# A lower bound from local energies: 5 electrons in 4 orbitals of the radical [N]=[SiH2] with its Si–H4 bond stretched to 1.65 Å

The radical H₂NSi (SMILES [N]=[SiH2]), with its Si–H4 bond stretched from 1.46 to 1.65 Å. We keep 5 electrons in 4 atom-centred combinations of ROHF/6-31G orbitals of the doublet, and freeze the other 18. They are 1 = sp(N), 2 = sp(Si→H4), 3 = s(H4), 4 = p(N). Only the Coulomb integrals (pp|qq) and the larger exchange integrals (pq|pq) are kept, and the mean field of the others is included in h. Off-diagonal elements of h that are smaller than 30 millihartree are dropped.

H = Σ h_pq E_pq + ½ Σ (pq|rs) (E_pq E_rs − δ_qr E_ps), where E_pq = a†_p↑ a_q↑ + a†_p↓ a_q↓. It is defined by these rounded integrals, in units of 10 millihartree, with h_pq = h_qp and (pq|rs) = (qp|rs) = (rs|pq). Any others are zero.
h11 = −235, h22 = −147, h33 = −142, h44 = −207, h12 = 5, h13 = −3, h23 = −24, h24 = −10, h34 = 5
(11|11) = 75, (11|22) = 23, (11|33) = 17, (11|44) = 62, (22|22) = 48, (22|33) = 36, (22|44) = 26, (33|33) = 75, (33|44) = 18, (44|44) = 66
(14|14) = 10

Proved bounds are rounded outwards, and the gaps between them come from the printed numbers. Means, estimates and other approximate numbers below are rounded one at a time, so a list of them can miss its exact total in the last digit, and one that shows as zero may just be small. The bounds and gains that are used to compare choices come from unrounded coefficients, so a proof with rounded ones can differ from them. Choices that are combined are tuned again together, so their gains do not simply add.

The aim is to bound the lowest energy E with three up and two down electrons from below, using only a guess at the sizes of the ground state's amplitudes.

## A trial state

For an upper bound use a Gutzwiller state ψ. Start from the determinant with these molecular orbitals, given as unnormalized combinations of orbitals 1 to 4:
two electrons in each of (20, −1, 2, −2) and (0, 4, 5, 1)
one up electron in (2, 1, −5, 20)
Expand it in occupations of the original orbitals, and multiply each term by g_p for every doubly occupied p, with g = (1, 1, 0.6, 0.4).
Let z1 be the number of electrons in orbital 1 minus one, m1 its up electrons minus its down electrons, and so on. Summing exactly over the determinants of ψ gives, after rounding,
⟨z⟩ ≈ (0.99, 0.02, 0.01, −0.02)
⟨z²⟩ ≈ (0.99, 0.39, 0.37, 0.04)
The off-diagonal elements of h contribute −51.35 to its energy and the rest of H −605.79, both rounded up, so E ≤ −657.14.

## One square for each pair of determinants

Choose any positive number u_I for each determinant I. If H connects I and J by the element t, take the vector v = u_J |I⟩ ± u_I |J⟩, with the sign of t. The nonnegative operator |t| v v†/(u_I u_J) has that same element, and has |t| u_J/u_I and |t| u_I/u_J on its diagonal. Subtracting one of these for every such pair leaves a diagonal operator, with the values
e_I = H_II − Σ_J |H_IJ| u_J/u_I, summed over J ≠ I.
So E is at least the lowest of these local energies, which is Barta's inequality. The off-diagonal elements of H are the h_pq, for an electron that moves between p and q, and the exchange integrals (pq|pq), for two opposite spins that change places or a pair that moves. Measure the local energies from −617, the lowest H_II, and write a determinant by what each orbital holds.

Taking every u = 1 gives Gershgorin's bound.

The lowest local energies are those of these determinants, and of any with the same sum:
|2↓↑↑⟩: 0 − 2·24 − 2·10 − 5 − 3 = −76
|2↑↓↑⟩: 0 − 2·24 − 3·5 − 3 = −66
|↑↓↑2⟩: 23 − 2·24 − 3·5 − 10 = −50
So E ≥ −617 − 76 = −693. The mean local energy, weighted by u², is about −4.75.
That mean is the energy of u itself when the signs are ignored, so no choice of u can give a bound above it.

## Improving the guess

Raising u for a determinant raises its own local energy and lowers its neighbours'. So u should grow where the local energy is lowest. Take u to be a product of factors g^f, like a Jastrow factor, where each f is a simple function of the occupations. These are the families to try:
- each orbital's charge: z1, z2, z3, z4
- Gutzwiller factors: z1², z2², z3², z4²
- each orbital's spin: m1, m2, m3, m4
- spins across the strong hops: m2 m3, m2 m4
- charges across the strong hops: z2 z3, z2 z4
- both ends of a strong hop charged: z2² z3², z2² z4²
- other pairs of charges: z1 z2, z1 z3, z1 z4, z3 z4
- other coupled spins: m1 m2, m1 m3, m1 m4, m3 m4
A family is promising if it accounts for much of the variation in the local energy. So each round shows the share of its variance, weighted by u², that a least-squares fit gains from the family. But the bound depends only on the lowest local energies, so a family helps only if it tells those determinants from their neighbours. The last column is the lowest local energy with that family added, when all the g are tuned to make it highest (computed, not proved). We take the best by that column, for up to four rounds. After each choice we tune the g with a preference for values near 1, round them, and then adjust them in steps of 0.01 to raise the bound. That preference, as well as the rounding, can leave the bound below the value in the table.

## Round 1

| family | share of the variance | lowest local energy |
| --- | --- | --- |
| each orbital's charge | 64% | −70.5 |
| Gutzwiller factors | 25% | −56.9 |
| each orbital's spin | 1% | −64.0 |
| spins across the strong hops | 11% | −58.9 |
| charges across the strong hops | 43% | −64.2 |
| both ends of a strong hop charged | 9% | −64.2 |
| other pairs of charges | 55% | −76.0 |
| other coupled spins | 1% | −66.7 |

Take Gutzwiller factors. Tuning, rounding and adjusting the g gives
u = 1.33^(z1²) · 0.78^(z3²) · 0.7^(z4²)

The lowest local energies are those of these determinants, and of any with the same sum, where the ratios are shown rounded:
|2↓↑↑⟩: 0 − 48·0.78 − 20·0.70 − 5·0.75 − 3·0.59 ≈ −56.96
|202↑⟩: 24 − 48·1.282 − 10·0.752 − 10·0.700 − 5·0.897 ≈ −56.54
|↑022⟩: 45 − 48·1.282 − 20·1.429 − 5·1.330 − 3·1.705 ≈ −56.88
So E ≥ −617 − 56.96 = −673.96. The mean local energy, weighted by u², is about −11.10.

## Round 2

| family | share of the variance | lowest local energy |
| --- | --- | --- |
| each orbital's charge | 64% | −51.4 |
| each orbital's spin | 3% | −50.1 |
| spins across the strong hops | 3% | −50.7 |
| charges across the strong hops | 76% | −48.3 |
| both ends of a strong hop charged | 2% | −48.2 |
| other pairs of charges | 67% | −50.8 |
| other coupled spins | 2% | −51.9 |

Take both ends of a strong hop charged. Tuning, rounding and adjusting the g gives
u = 2.47^(z1²) · 0.68^(z2²) · 0.51^(z3²) · 0.65^(z4²) · 2.21^(z2² z3²) · 1.05^(z2² z4²)

The lowest local energies are those of these determinants, and of any with the same sum, where the ratios are shown rounded:
|202↑⟩: 24 − 48·1.3048 − 10·0.4325 − 5·0.6055 − 10·0.2694 ≈ −48.68
|↑022⟩: 45 − 48·1.2426 − 20·0.9750 − 5·1.5653 − 3·2.1915 ≈ −48.55
|↑↓2↑⟩: 62 − 10·3.7119 − 24·1.3333 − 20·1.0257 − 3·4.8431 − 5·1.2745 ≈ −48.53
So E ≥ −617 − 48.68 = −665.68. The mean local energy, weighted by u², is about −13.44.

## Round 3

| family | share of the variance | lowest local energy |
| --- | --- | --- |
| each orbital's charge | 72% | −46.2 |
| each orbital's spin | 3% | −44.8 |
| spins across the strong hops | 2% | −45.5 |
| charges across the strong hops | 78% | −47.0 |
| other pairs of charges | 74% | −46.0 |
| other coupled spins | 1% | −46.1 |

Take each orbital's spin. Tuning, rounding and adjusting the g gives
u = 3.2^(z1²) · 0.68^(z2²) · 0.57^(z3²) · 0.84^(z4²) · 2.05^(z2² z3²) · 1.07^(z2² z4²) · 1.03^(m1) · 0.82^(m2) · 0.86^(m3) · 1.38^(m4)

The lowest local energies are those of these determinants, and of any with the same sum, where the ratios are shown rounded:
|2↓↑↑⟩: 0 − 48·0.75762 − 20·0.36317 − 5·0.16917 − 3·0.21334 ≈ −45.12
|22↑0⟩: 32 − 10·2.754 − 24·0.747 − 5·2.086 − 10·1.000 − 10·0.972 − 3·0.437 ≈ −44.93
|↑022⟩: 45 − 24·1.2336 − 24·1.1215 − 10·1.3432 − 5·1.7080 − 3·2.2866 − 10·0.4743 ≈ −45.10
So E ≥ −617 − 45.12 = −662.12. The mean local energy, weighted by u², is about −10.95.

## Round 4

| family | share of the variance | lowest local energy |
| --- | --- | --- |
| each orbital's charge | 72% | −43.1 |
| spins across the strong hops | 0% | −44.6 |
| charges across the strong hops | 77% | −44.1 |
| other pairs of charges | 74% | −43.0 |
| other coupled spins | 0% | −44.6 |

Take other pairs of charges. Tuning, rounding and adjusting the g gives
u = 4.25^(z1²) · 0.71^(z2²) · 0.61^(z3²) · 0.82^(z4²) · 1.79^(z2² z3²) · 1.03^(z2² z4²) · 1.06^(m1) · 0.79^(m2) · 0.82^(m3) · 1.45^(m4) · 1.64^(z1 z2) · 1.69^(z1 z3) · 1.64^(z1 z4) · 1.1^(z3 z4)

The lowest local energies are those of these determinants, and of any with the same sum, where the ratios are shown rounded:
|2↓↑↑⟩: 0 − 24·0.7697 − 24·0.7248 − 20·0.3267 − 5·0.1245 − 3·0.1855 ≈ −43.58
|220↑⟩: 27 − 24·1.3797 − 24·1.2806 − 10·0.3196 − 5·0.4508 − 3·0.2871 − 3·0.1718 ≈ −43.67
|↓↑2↑⟩: 72 − 5·7.46830 − 24·1.20813 − 3·9.00640 − 5·2.61486 − 10·0.53441 − 5·0.76020 ≈ −43.58
So E ≥ −617 − 43.68 = −660.68. The mean local energy, weighted by u², is about −37.47.

## Where the slack is

The bound is about 3.54 below the upper bound. In ψ the squares account for 2.89 of that, and local energies above the lowest for 0.64. Rounding accounts for the remaining 0.01. A perfect u would make all the local energies equal, and give about −659.39 (computed, not proved), which is the lowest energy if every off-diagonal element of H is made negative. The rest of the way to E is the price of ignoring the signs, which can't all be favourable around every loop of moves.

## Result

So −660.68 ≤ E ≤ −657.14 is proved for this Hamiltonian. The window is 3.54 wide (about 35 millihartree). Diagonalizing in floating point gives E ≈ −657.23, which isn't part of the proof.

# The same method for 5 electrons in 4 orbitals of the radical [N]=[SiH2] with its Si–H4 bond stretched to 1.95 Å

The radical H₂NSi (SMILES [N]=[SiH2]), with its Si–H4 bond stretched from 1.46 to 1.95 Å. We keep 5 electrons in 4 atom-centred combinations of ROHF/6-31G orbitals of the doublet, and freeze the other 18. They are 1 = sp(N), 2 = sp(Si→H4), 3 = s(H4), 4 = p(N). Only the Coulomb integrals (pp|qq) and the larger exchange integrals (pq|pq) are kept, and the mean field of the others is included in h. Off-diagonal elements of h that are smaller than 30 millihartree are dropped.

H = Σ h_pq E_pq + ½ Σ (pq|rs) (E_pq E_rs − δ_qr E_ps), where E_pq = a†_p↑ a_q↑ + a†_p↓ a_q↓. It is defined by these rounded integrals, in units of 10 millihartree, with h_pq = h_qp and (pq|rs) = (qp|rs) = (rs|pq). Any others are zero.
h11 = −234, h22 = −145, h33 = −134, h44 = −206, h12 = 5, h13 = −3, h23 = −17, h24 = −9, h34 = 4
(11|11) = 75, (11|22) = 23, (11|33) = 15, (11|44) = 62, (22|22) = 47, (22|33) = 32, (22|44) = 26, (33|33) = 69, (33|44) = 17, (44|44) = 66
(14|14) = 10

The aim is to bound the lowest energy E with three up and two down electrons from below, using only a guess at the sizes of the ground state's amplitudes.

## A trial state

For an upper bound use a Gutzwiller state ψ. Start from the determinant with these molecular orbitals, given as unnormalized combinations of orbitals 1 to 4:
two electrons in each of (10, −1, 1, −1) and (0, 7, 10, 3)
one up electron in (1, 1, −3, 10)
Expand it in occupations of the original orbitals, and multiply each term by g_p for every doubly occupied p, with g = (1, 1, 0.5, 0.3).
Summing exactly over the determinants of ψ gives, after rounding,
⟨z⟩ ≈ (0.98, −0.01, 0.07, −0.04)
⟨z²⟩ ≈ (0.98, 0.36, 0.33, 0.06)
The off-diagonal elements of h contribute −37.68 to its energy and the rest of H −602.05, both rounded up, so E ≤ −639.73.

## One square for each pair of determinants

The off-diagonal elements of H are the h_pq, for an electron that moves between p and q, and the exchange integrals (pq|pq), for two opposite spins that change places or a pair that moves. Measure the local energies from −613, the lowest H_II, and write a determinant by what each orbital holds.

Taking every u = 1 gives Gershgorin's bound.

The lowest local energies are those of these determinants, and of any with the same sum:
|2↓↑↑⟩: 0 − 2·17 − 2·9 − 5 − 3 = −60
|2↑↓↑⟩: 0 − 2·17 − 2·4 − 5 − 3 = −50
|202↑⟩: 23 − 2·17 − 2·5 − 9 − 4 = −34
So E ≥ −613 − 60 = −673. The mean local energy, weighted by u², is about 4.21.

## Improving the guess

Take u to be a product of factors g^f, like a Jastrow factor, where each f is a simple function of the occupations. These are the families to try:
- each orbital's charge: z1, z2, z3, z4
- Gutzwiller factors: z1², z2², z3², z4²
- each orbital's spin: m1, m2, m3, m4
- spins across the strong hops: m2 m3, m2 m4
- charges across the strong hops: z2 z3, z2 z4
- both ends of a strong hop charged: z2² z3², z2² z4²
- other pairs of charges: z1 z2, z1 z3, z1 z4, z3 z4
- other coupled spins: m1 m2, m1 m3, m1 m4, m3 m4
The last column is the lowest local energy with that family added, when all the g are tuned to make it highest (computed, not proved).

## Round 1

| family | share of the variance | lowest local energy |
| --- | --- | --- |
| each orbital's charge | 63% | −54.6 |
| Gutzwiller factors | 28% | −41.4 |
| each orbital's spin | 1% | −50.0 |
| spins across the strong hops | 9% | −43.3 |
| charges across the strong hops | 38% | −49.0 |
| both ends of a strong hop charged | 12% | −49.0 |
| other pairs of charges | 58% | −60.0 |
| other coupled spins | 1% | −51.0 |

Take Gutzwiller factors. Tuning, rounding and adjusting the g gives
u = 1.4^(z1²) · 0.96^(z2²) · 0.76^(z3²) · 0.67^(z4²)

The lowest local energies are those of these determinants, and of any with the same sum, where the ratios are shown rounded:
|2↓↑↑⟩: 0 − 34·0.7296 − 18·0.6432 − 5·0.6857 − 3·0.5429 ≈ −41.44
|202↑⟩: 23 − 34·1.3706 − 10·0.7440 − 9·0.6979 − 4·0.8816 ≈ −40.85
|↑022⟩: 46 − 34·1.3706 − 18·1.5547 − 5·1.4583 − 3·1.8421 ≈ −41.40
So E ≥ −613 − 41.45 = −654.45. The mean local energy, weighted by u², is about −3.53.

## Round 2

| family | share of the variance | lowest local energy |
| --- | --- | --- |
| each orbital's charge | 64% | −36.5 |
| each orbital's spin | 2% | −35.9 |
| spins across the strong hops | 2% | −36.5 |
| charges across the strong hops | 73% | −34.5 |
| both ends of a strong hop charged | 2% | −35.1 |
| other pairs of charges | 68% | −35.4 |
| other coupled spins | 1% | −37.1 |

Take charges across the strong hops. Tuning, rounding and adjusting the g gives
u = 2.85^(z1²) · 0.7^(z2²) · 0.54^(z3²) · 0.61^(z4²) · 0.53^(z2 z3) · 0.89^(z2 z4)

The lowest local energies are those of these determinants, and of any with the same sum, where the ratios are shown rounded:
|2↓↑↑⟩: 0 − 34·0.7132 − 18·0.4798 − 5·0.2456 − 3·0.1895 ≈ −34.68
|↑202⟩: 54 − 34·1.5754 − 8·1.8078 − 5·2.4246 − 3·2.7972 ≈ −34.54
|↑220⟩: 141 − 18·3.9327 − 8·5.0979 − 5·6.8369 − 3·9.9581 ≈ −34.63
So E ≥ −613 − 34.69 = −647.69. The mean local energy, weighted by u², is about −21.04.

## Round 3

| family | share of the variance | lowest local energy |
| --- | --- | --- |
| each orbital's charge | 24% | −32.9 |
| each orbital's spin | 8% | −31.1 |
| spins across the strong hops | 7% | −31.3 |
| both ends of a strong hop charged | 1% | −33.8 |
| other pairs of charges | 24% | −32.9 |
| other coupled spins | 4% | −32.3 |

Take each orbital's spin. Tuning, rounding and adjusting the g gives
u = 3.27^(z1²) · 0.61^(z2²) · 0.57^(z3²) · 0.85^(z4²) · 0.47^(z2 z3) · 0.83^(z2 z4) · 1.03^(m1) · 0.81^(m2) · 0.87^(m3) · 1.4^(m4)

The lowest local energies are those of these determinants, and of any with the same sum, where the ratios are shown rounded:
|2↓↑↑⟩: 0 − 34·0.689 − 18·0.361 − 5·0.147 − 3·0.206 ≈ −31.28
|22↑0⟩: 29 − 9·2.76677 − 17·0.72209 − 9·0.92616 − 4·1.90566 − 10·0.68890 − 3·0.09699 ≈ −31.31
|↑2↑↓⟩: 52 − 9·2.4084 − 5·4.2157 − 10·1.8475 − 17·0.8700 − 4·1.3768 − 4·0.4415 ≈ −31.29
So E ≥ −613 − 31.32 = −644.32. The mean local energy, weighted by u², is about −24.55.

## Round 4

| family | share of the variance | lowest local energy |
| --- | --- | --- |
| each orbital's charge | 30% | −29.1 |
| spins across the strong hops | 0% | −30.9 |
| both ends of a strong hop charged | 3% | −31.0 |
| other pairs of charges | 30% | −29.1 |
| other coupled spins | 0% | −30.9 |

Take each orbital's charge. Tuning, rounding and adjusting the g gives
u = 1.59^(z1²) · 0.72^(z2²) · 0.54^(z3²) · 0.8^(z4²) · 0.55^(z2 z3) · 0.95^(z2 z4) · 1.02^(m1) · 0.78^(m2) · 0.84^(m3) · 1.49^(m4) · 2^(z1) · 0.78^(z2) · 0.83^(z3) · 0.77^(z4)

The lowest local energies are those of these determinants, and of any with the same sum, where the ratios are shown rounded:
|2↑↓↑⟩: 0 − 17·0.81009 − 17·0.71543 − 5·0.23094 − 4·0.26252 − 4·0.22594 − 3·0.11607 ≈ −29.39
|2↓↑↑⟩: 0 − 17·0.698 − 17·0.617 − 9·0.322 − 9·0.313 − 5·0.135 − 3·0.171 ≈ −29.26
|↑2↑↓⟩: 52 − 5·4.33 − 10·2.13 − 9·2.10 − 17·0.74 − 4·1.23 − 4·0.48 ≈ −29.27
So E ≥ −613 − 29.4 = −642.4. The mean local energy, weighted by u², is about −28.53.

## Where the slack is

The bound is about 2.67 below the upper bound. In ψ the squares account for 2.09 of that, and local energies above the lowest for 0.58. A perfect u would make all the local energies equal, and give about −641.71 (computed, not proved), which is the lowest energy if every off-diagonal element of H is made negative. The rest of the way to E is the price of ignoring the signs, which can't all be favourable around every loop of moves.

## Result

So −642.40 ≤ E ≤ −639.73 is proved for this Hamiltonian. The window is 2.67 wide (about 27 millihartree). Diagonalizing in floating point gives E ≈ −639.86, which isn't part of the proof.

# The same method for 5 electrons in 4 orbitals of the radical [N]=[SiH2] with its Si–H4 bond stretched to 3.30 Å

The radical H₂NSi (SMILES [N]=[SiH2]), with its Si–H4 bond stretched from 1.46 to 3.30 Å. Bond lengths in Å: N–Si 1.61. We keep 5 electrons in 4 atom-centred combinations of ROHF/6-31G orbitals of the doublet, and freeze the other 18. They are 1 = sp(N), 2 = sp(Si→H4), 3 = s(H4), 4 = p(N). Only the Coulomb integrals (pp|qq) and the larger exchange integrals (pq|pq) are kept, and the mean field of the others is included in h. Off-diagonal elements of h that are smaller than 30 millihartree are dropped.

H = Σ h_pq E_pq + ½ Σ (pq|rs) (E_pq E_rs − δ_qr E_ps), where E_pq = a†_p↑ a_q↑ + a†_p↓ a_q↓. It is defined by these rounded integrals, in units of 10 millihartree, with h_pq = h_qp and (pq|rs) = (qp|rs) = (rs|pq). Any others are zero.
h11 = −233, h22 = −134, h33 = −109, h44 = −203, h12 = 5, h13 = −3, h23 = −5, h24 = −7
(11|11) = 76, (11|22) = 23, (11|33) = 12, (11|44) = 63, (22|22) = 42, (22|33) = 21, (22|44) = 26, (33|33) = 57, (33|44) = 14, (44|44) = 67
(14|14) = 10

The aim is to bound the lowest energy E with three up and two down electrons from below, using only a guess at the sizes of the ground state's amplitudes.

## A trial state

For an upper bound use a Gutzwiller state ψ. Start from the determinant with these molecular orbitals, given as unnormalized combinations of orbitals 1 to 4:
two electrons in each of (20, −2, 3, −1) and (1, 13, 19, 20)
one up electron in (−4, −3, 20, −17)
Expand it in occupations of the original orbitals, and multiply each term by g_p for every doubly occupied p, with g = (0.7, 0.9, 0.15, 0.2).
Summing exactly over the determinants of ψ gives, after rounding,
⟨z⟩ ≈ (0.98, 0.05, 0.01, −0.04)
⟨z²⟩ ≈ (0.98, 0.19, 0.05, 0.14)
The off-diagonal elements of h contribute −13.729 to its energy and the rest of H −582.936, both rounded up, so E ≤ −596.66.

## One square for each pair of determinants

The off-diagonal elements of H are the h_pq, for an electron that moves between p and q, and the exchange integrals (pq|pq), for two opposite spins that change places or a pair that moves. Measure the local energies from −589, the lowest H_II, and write a determinant by what each orbital holds.

Taking every u = 1 gives Gershgorin's bound.

The lowest local energies are those of these determinants, and of any with the same sum:
|2↓↑↑⟩: 0 − 3·5 − 2·7 − 3 = −32
|2↑↑↓⟩: 0 − 2·7 − 5 − 3 = −22
|2↑↓↑⟩: 0 − 3·5 − 3 = −18
So E ≥ −589 − 32 = −621. The mean local energy, weighted by u², is about 22.92.

## Improving the guess

Take u to be a product of factors g^f, like a Jastrow factor, where each f is a simple function of the occupations. These are the families to try:
- each orbital's charge: z1, z2, z3, z4
- Gutzwiller factors: z1², z2², z3², z4²
- each orbital's spin: m1, m2, m3, m4
- spins across the strong hops: m1 m2, m1 m3, m2 m3, m2 m4
- charges across the strong hops: z1 z2, z1 z3, z2 z3, z2 z4
- both ends of a strong hop charged: z1² z2², z1² z3², z2² z3², z2² z4²
- other pairs of charges: z1 z4, z3 z4
- other coupled spins: m1 m4
The last column is the lowest local energy with that family added, when all the g are tuned to make it highest (computed, not proved).

## Round 1

| family | share of the variance | lowest local energy |
| --- | --- | --- |
| each orbital's charge | 59% | −26.7 |
| Gutzwiller factors | 38% | −15.8 |
| each orbital's spin | 3% | −24.6 |
| spins across the strong hops | 10% | −19.8 |
| charges across the strong hops | 49% | −23.2 |
| both ends of a strong hop charged | 26% | −19.6 |
| other pairs of charges | 3% | −32.0 |
| other coupled spins | 0% | −31.7 |

Take Gutzwiller factors. Tuning, rounding and adjusting the g gives
u = 1.64^(z1²) · 0.77^(z2²) · 0.53^(z3²) · 0.78^(z4²)

The lowest local energies are those of these determinants, and of any with the same sum, where the ratios are shown rounded:
|2↓↑↑⟩: 0 − 14·0.60 − 10·0.41 − 5·0.47 − 3·0.32 ≈ −15.81
|22↑0⟩: 22 − 14·1.665 − 10·1.000 − 5·0.688 − 3·0.323 ≈ −15.72
|↑022⟩: 52 − 10·2.4504 − 14·1.6650 − 5·2.1299 − 3·3.0943 ≈ −15.75
So E ≥ −589 − 15.81 = −604.81. The mean local energy, weighted by u², is about 6.52.

## Round 2

| family | share of the variance | lowest local energy |
| --- | --- | --- |
| each orbital's charge | 53% | −12.9 |
| each orbital's spin | 1% | −13.2 |
| spins across the strong hops | 1% | −12.8 |
| charges across the strong hops | 64% | −11.0 |
| both ends of a strong hop charged | 2% | −12.8 |
| other pairs of charges | 3% | −13.3 |
| other coupled spins | 0% | −15.7 |

Take charges across the strong hops. Tuning, rounding and adjusting the g gives
u = 2.68^(z1²) · 0.6^(z2²) · 0.33^(z3²) · 0.56^(z4²) · 1.18^(z1 z2) · 1.26^(z1 z3) · 0.61^(z2 z3) · 0.75^(z2 z4)

The lowest local energies are those of these determinants, and of any with the same sum, where the ratios are shown rounded:
|2↓↑↑⟩: 0 − 7·0.5286 − 7·0.3797 − 5·0.3466 − 5·0.3040 − 5·0.2239 − 3·0.1231 ≈ −11.10
|22↑0⟩: 22 − 14·1.892 − 10·0.404 − 5·0.440 − 3·0.064 ≈ −10.92
|↑202⟩: 57 − 10·4.108 − 5·2.883 − 3·4.198 ≈ −11.09
So E ≥ −589 − 11.1 = −600.1. The mean local energy, weighted by u², is about −5.82.

## Round 3

| family | share of the variance | lowest local energy |
| --- | --- | --- |
| each orbital's charge | 9% | −10.5 |
| each orbital's spin | 5% | −9.1 |
| spins across the strong hops | 5% | −9.0 |
| both ends of a strong hop charged | 2% | −9.9 |
| other pairs of charges | 9% | −10.5 |
| other coupled spins | 0% | −10.9 |

Take spins across the strong hops. Tuning, rounding and adjusting the g gives
u = 2.79^(z1²) · 0.74^(z2²) · 0.39^(z3²) · 0.67^(z4²) · 1.18^(z1 z2) · 1.26^(z1 z3) · 0.62^(z2 z3) · 0.65^(z2 z4) · 0.73^(m1 m2) · 0.9^(m1 m3) · 0.84^(m2 m3) · 0.61^(m2 m4)

The lowest local energies are those of these determinants, and of any with the same sum, where the ratios are shown rounded:
|2↓↑↑⟩: 0 − 7·0.461 − 7·0.331 − 5·0.255 − 5·0.223 − 5·0.151 − 3·0.161 ≈ −9.17
|2↑↑↓⟩: 0 − 7·0.654 − 7·0.469 − 5·0.173 − 3·0.121 ≈ −9.09
|↓2↑↑⟩: 47 − 5·6.62 − 10·0.81 − 7·1.04 − 3·1.48 − 5·0.40 − 3·0.41 ≈ −9.15
So E ≥ −589 − 9.18 = −598.18. The mean local energy, weighted by u², is about −6.79.

## Round 4

| family | share of the variance | lowest local energy |
| --- | --- | --- |
| each orbital's charge | 14% | −8.6 |
| each orbital's spin | 2% | −8.9 |
| both ends of a strong hop charged | 2% | −8.5 |
| other pairs of charges | 14% | −8.6 |
| other coupled spins | 2% | −8.9 |

Take both ends of a strong hop charged. Tuning, rounding and adjusting the g gives
u = 3.08^(z1²) · 0.77^(z2²) · 0.45^(z3²) · 0.47^(z4²) · 1.19^(z1 z2) · 1.27^(z1 z3) · 0.65^(z2 z3) · 0.52^(z2 z4) · 0.75^(m1 m2) · 0.88^(m1 m3) · 0.83^(m2 m3) · 0.6^(m2 m4) · 1.08^(z1² z2²) · 0.72^(z1² z3²) · 1.09^(z2² z3²) · 0.98^(z2² z4²)

The lowest local energies are those of these determinants, and of any with the same sum, where the ratios are shown rounded:
|2↑↑↓⟩: 0 − 7·0.634 − 7·0.447 − 5·0.159 − 3·0.132 ≈ −8.76
|2↑↓↑⟩: 0 − 5·0.6670 − 5·0.5857 − 5·0.3930 − 3·0.1617 ≈ −8.71
|202↑⟩: 27 − 5·4.164 − 5·1.499 − 5·0.673 − 7·0.401 − 5·0.242 ≈ −8.70
So E ≥ −589 − 8.76 = −597.76. The mean local energy, weighted by u², is about −7.48.

## Where the slack is

The bound is about 1.10 below the upper bound. In ψ the squares account for 0.83 of that, and local energies above the lowest for 0.27. A perfect u would make all the local energies equal, and give about −597.16 (computed, not proved), which is the lowest energy if every off-diagonal element of H is made negative. The rest of the way to E is the price of ignoring the signs, which can't all be favourable around every loop of moves.

## Result

So −597.76 ≤ E ≤ −596.66 is proved for this Hamiltonian. The window is 1.10 wide (about 11 millihartree). Diagonalizing in floating point gives E ≈ −596.87, which isn't part of the proof.